From density inequalities to an energy bound: Mo³⁵⁺

Mo³⁵⁺ (nitrogen-like molybdenum) has 7 electrons and a fixed nucleus, with H = Σᵢ(−½∇ᵢ² − 42/rᵢ) + W (continuum, nonrelativistic, atomic units), where W sums 1/rᵢⱼ over 21 pairs. A state with density ρ has kinetic energy T ≥ K∫ρ^(5/3) with K = 2.235 (Lieb–Thirring, with Frank, Hundertmark, Jex and Nam's constant), and ⟨W⟩ ≥ D(ρ) − C∫ρ^(4/3) with C = 1.68 (Lieb–Oxford), where D is the Hartree energy. Use them to bound Mo³⁵⁺'s lowest energy E.

Bounds are rounded outwards (lower ones down, upper ones up). Gaps and percentages come from the printed numbers.

The Hartree–Fock determinant 1s² 2s² 2p³ ⁴S° gives E ≤ −2688.6. It has T = 2688.6 against K∫ρ^(5/3) = 1851.1, and a repulsion 51.6 below its Hartree energy against the allowance C∫ρ^(4/3) = 102.6 (ρ spherically averaged). So Lieb–Thirring gives away 837.5, or 31% of T, and Lieb–Oxford 51.0.

Without W, Lieb–Thirring gives E ≥ −1.471 × 42² × 7^(1/3) ≥ −4964, where the exact shells give −42²(2/2 + 5/8) ≥ −2866.5. To keep W, use D(ρ) ≥ ∫Vρ − D(σ), which drops D(ρ − σ) ≥ 0. Here σ is a sum of Gaussians of charges q and radii a, with the potential V = Σq erf(r/a)/r. Then E ≥ 7μ − D(σ) + ∫min[Kρ^(5/3) − Cρ^(4/3) − (42/r − V + μ)ρ], minimized over ρ at each point. With (q, a) = (0.06, 0.002), (0.39, 0.0095), (1.54, 0.029), (5.02, 0.078) and μ = −190, E ≥ −4777. That is still 1910.5 below the bare shells.

Instead, apply Lieb–Thirring only to a share ε of T, just to tame the concave term, and keep the rest exact. As f(ρ) = εKρ^(5/3) − Cρ^(4/3) ≥ −C²ρ/(4εK), that costs about εT + 7C²/(4εK) = 2688.6ε + 2.21/ε, which suggests ε ≈ 0.029. The full bound is best at ε = 0.028, which leaves 7 electrons in h = −0.486∇² − 42/r + V − C²/(0.112K), a shift of about 11.3. Then (q, a) = (0.36, 0.014), (1.47, 0.03), (5.2, 0.12) gives D(σ) ≤ 227.58 (the unrounded sum of self-energies near 3.69, 28.7, 89.9 and cross terms near 18.0, 17.5, 69.7) and, per electron, the lower bounds 1s² −819.63, 2s² −188.44, 2p³ −182.87, so E ≥ −2564.75 − 227.58 ≥ −2792.4.

A better line under f is a tangent to its convex envelope g, taken at the local value of σ: f(ρ) ≥ g(σ) + g′(σ)(ρ − σ). For ε = 0.036, g = f above ρ = (C/(2εK))³ = 1138, where the determinant has about 1.7 electrons. Now h = −0.482∇² − 42/r + V + g′(σ), with (q, a) = (0.25, 0.012), (1.4, 0.028), (5.22, 0.11). The tables give its terms at a few radii (adding V's parts as rounded), and then its filled levels beside the unscreened ones.

r | σ | V | g′(σ)
0.02 | 9170 | 12 + 48 + 53 = 113 | 11.9
0.05 | 1040 | 5.0 + 27.7 + 50.1 = 82.8 | −8.77
0.1 | 308 | 2.5 + 14.0 + 41.8 = 58.3 | −8.77
0.2 | 25.8 | 1.3 + 7.0 + 25.8 = 34.1 | −8.77

subshell | electrons | −42²/(1.928n²) | determinant's orbital energy | level ≥
1s | 2 | −915 | −812 | −810.18
2s | 2 | −229 | −181 | −186.38
2p | 3 | −229 | −177 | −181.65

With D(σ) ≤ 227.75 (the unrounded sum of self-energies near 2.08, 27.9, 98.8 and cross terms near 13.0, 13.3, 72.6) and ∫[σg′(σ) − g(σ)] ≤ 17.16, E ≥ −2538.07 − 227.75 − 17.16 ≥ −2783.0. Other shares, with σ refitted, give:

ε | constant shift: E ≥ | tangent: E ≥ | gain
0.009 | −2906.9 | −2906.9 | none
0.02 | −2801.8 | −2800.4 | 1.4
0.07 | −2867.5 | −2803.2 | 64.3
0.1 | −2952.6 | −2829.7 | 122.9

Evaluating each step in the determinant splits the gap (uncertified):

step | constant, ε = 0.028 | tangent, ε = 0.036
Lieb–Oxford | 51.0 | 51.0
Lieb–Thirring on εT | 23.5 | 30.2
replacing f by a line | 28.1 | 12.2
D(ρ − σ) | 0.1 | 0.1
the rest (orbital relaxation, mesh and rounding) | 1.1 | 0.9

The pointwise, constant and tangent bounds miss the determinant by 78%, 3.9% and 3.5% of its energy. In the last, Lieb–Oxford causes 54% of the gap. The bound −2783.0 closes 47% of the bare shells' gap. Onsager's smearing, which needs no share of T, gives the best bound, E ≥ −2726.4. The pointwise, constant and tangent bounds took 0.3, 0.6 and 2 seconds, but the constant one started from the σ of Onsager's bound, which took 2.